2 + 5 unequal charges on the sphere S² with the long-range repulsion −r

7 classical particles lie on the unit sphere in ℝ³: 2 of kind A with charge q = 1 and 5 of kind B with charge q = 2. A pair at chord distance r has the energy qq′ times −r. Enclose the lowest total energy E₀.

Bounds are rounded outwards (lower ones down, upper ones up). Unless stated otherwise, gaps come from the printed bounds.

With t = x·y = 1 − r²/2, two unit charges have f(t) = −(2 − 2t)^(1/2). The zonal polynomials of S² are P₁ = t, P₂ = (3t² − 1)/2, P₃ = (5t³ − 3t)/2, P₄ = (35t⁴ − 30t² + 3)/8, … By the addition theorem, Σ_ij z_i z_j P_k(t_ij) ≥ 0 for any weights z.

First take z = q. Then any h = Σ c_k P_k ≤ f with c₁, c₂, … ≥ 0 gives E₀ ≥ [144c₀ − 22h(1)]/2, as Σq = 12 and Σq² = 22. That is the Delsarte–Yudin problem for M = 72/11 ≈ 6.545 equal particles. If their low multipoles vanished, a particle's partners would have Σ t^j = M⟨t^j⟩ − 1, with the uniform average ⟨t^j⟩, that is −1, 1.1818, −1, 0.3091, … The best h of degree m touches f at the nodes t of their Gauss or Radau rule, with weights w, and proves 11 Σ w f. The table uses the unrounded t and w.
m | t (w) | f(t) | lower bound
1 | −0.180 (5.55) | −1.536 | −93.73
2 | −1 (1.17), 1/25 (4.37) | −2.000, −1.386 | −92.464
3 | −0.868 (1.53), 0.082 (4.01) | −1.933, −1.355 | −92.3868

A single h touches f at the same t for all pairs, whatever their charges. Instead give pairs of the kinds a and b their own h_ab = c_ab + Σ G_k[a, b] P_k ≤ f. If the matrices G_k are positive semidefinite, each multipole term T_k = ½ Σ_ij q_i q_j G_k[a_i, a_j] P_k(t_ij) is nonnegative, and E is a constant plus Σ_pairs qq′(f − h_ab) + Σ T_k. A certificate of degree 3, checked in interval arithmetic, is
h_AA = −1.34786 + 0.775 P₁ + 0.1544 P₂ + 0.0494 P₃
h_AB = −1.35381 + 0.7482 P₁ + 0.1233 P₂ + 0.0235 P₃
h_BB = −1.36499 + 0.7224 P₁ + 0.0985 P₂ + 0.0112 P₃
The G_k pass an exact positivity test, with determinants 5.7×10⁻⁵, 5.5×10⁻⁶, 1.0×10⁻⁶. The constant is qq′c_ab for each pair, less ½q² Σ_k G_k[a, a] for each particle:
E₀ ≥ 1 × (−1.34786) + 20 × (−1.35381) + 40 × (−1.36499) − 1 × 0.9788 − 10 × 0.8321 = −92.32346.

Semidefinite programs give the best certificates. The middle columns are the dual optimum's nearest shell with at least 0.05 partners, as t (partners), and are uncertified.
degree | A around A | A around B | B around B | lower bound | seconds
1 | 0.001 (1) | −0.105 (2) | −0.222 (4) | −93.70 | 0.05
2 | 0.336 (1) | 0.164 (1.48) | −0.04 (3.27) | −92.423 | 0.07
3 | 0.587 (0.66) | 0.249 (1.26) | −0.032 (3.23) | −92.3217 | 0.1
4 | 0.587 (0.66) | 0.249 (1.26) | −0.032 (3.23) | −92.3217 | 0.1
7 | 0.604 (0.39) | 0.257 (1.31) | −0.025 (3.12) | −92.3152 | 0.2
14 | 0.603 (0.5) | 0.254 (1.28) | −0.023 (3.14) | −92.3148 | 0.3

The best of 800 numerical descents (point group C2v) has its nearest pairs in these ranges (up to four in a row).
pairs | t (partners) | energy of all such pairs
A around A | 0.66 (1) | −0.82117
A around B | 0.34 (0.4), 0.09 (0.8), −0.48 (0.4), −0.91 (0.4) | −30.06589
B around B | 0.07 (0.8), −0.01 (1.6), −0.1 (0.8), −0.98 to −0.99 (0.8) | −61.40673
So −92.3148 ≤ E₀ ≤ −92.2937. Relative to the correlation energy (the 10.96 saved over random positions), the gap is 0.85% with a single h of degree 3, and with matrices 13% at degree 1, 1.2% at 2, 0.26% at 3, 0.26% at 4, 0.20% at 7 and 0.19% at 14.

From unrounded values, the last gap comes from T₂ (35%), f − h on AB pairs (30%), f − h on BB pairs (17%), T₅ (8%) and other terms, each no larger (10% in all). In the degree-14 certificate, the top eigenvectors of G₁, G₂, …, times the charges, weight a B 1.92, 1.57, 0.9 times as much as an A, against the charge ratio 2.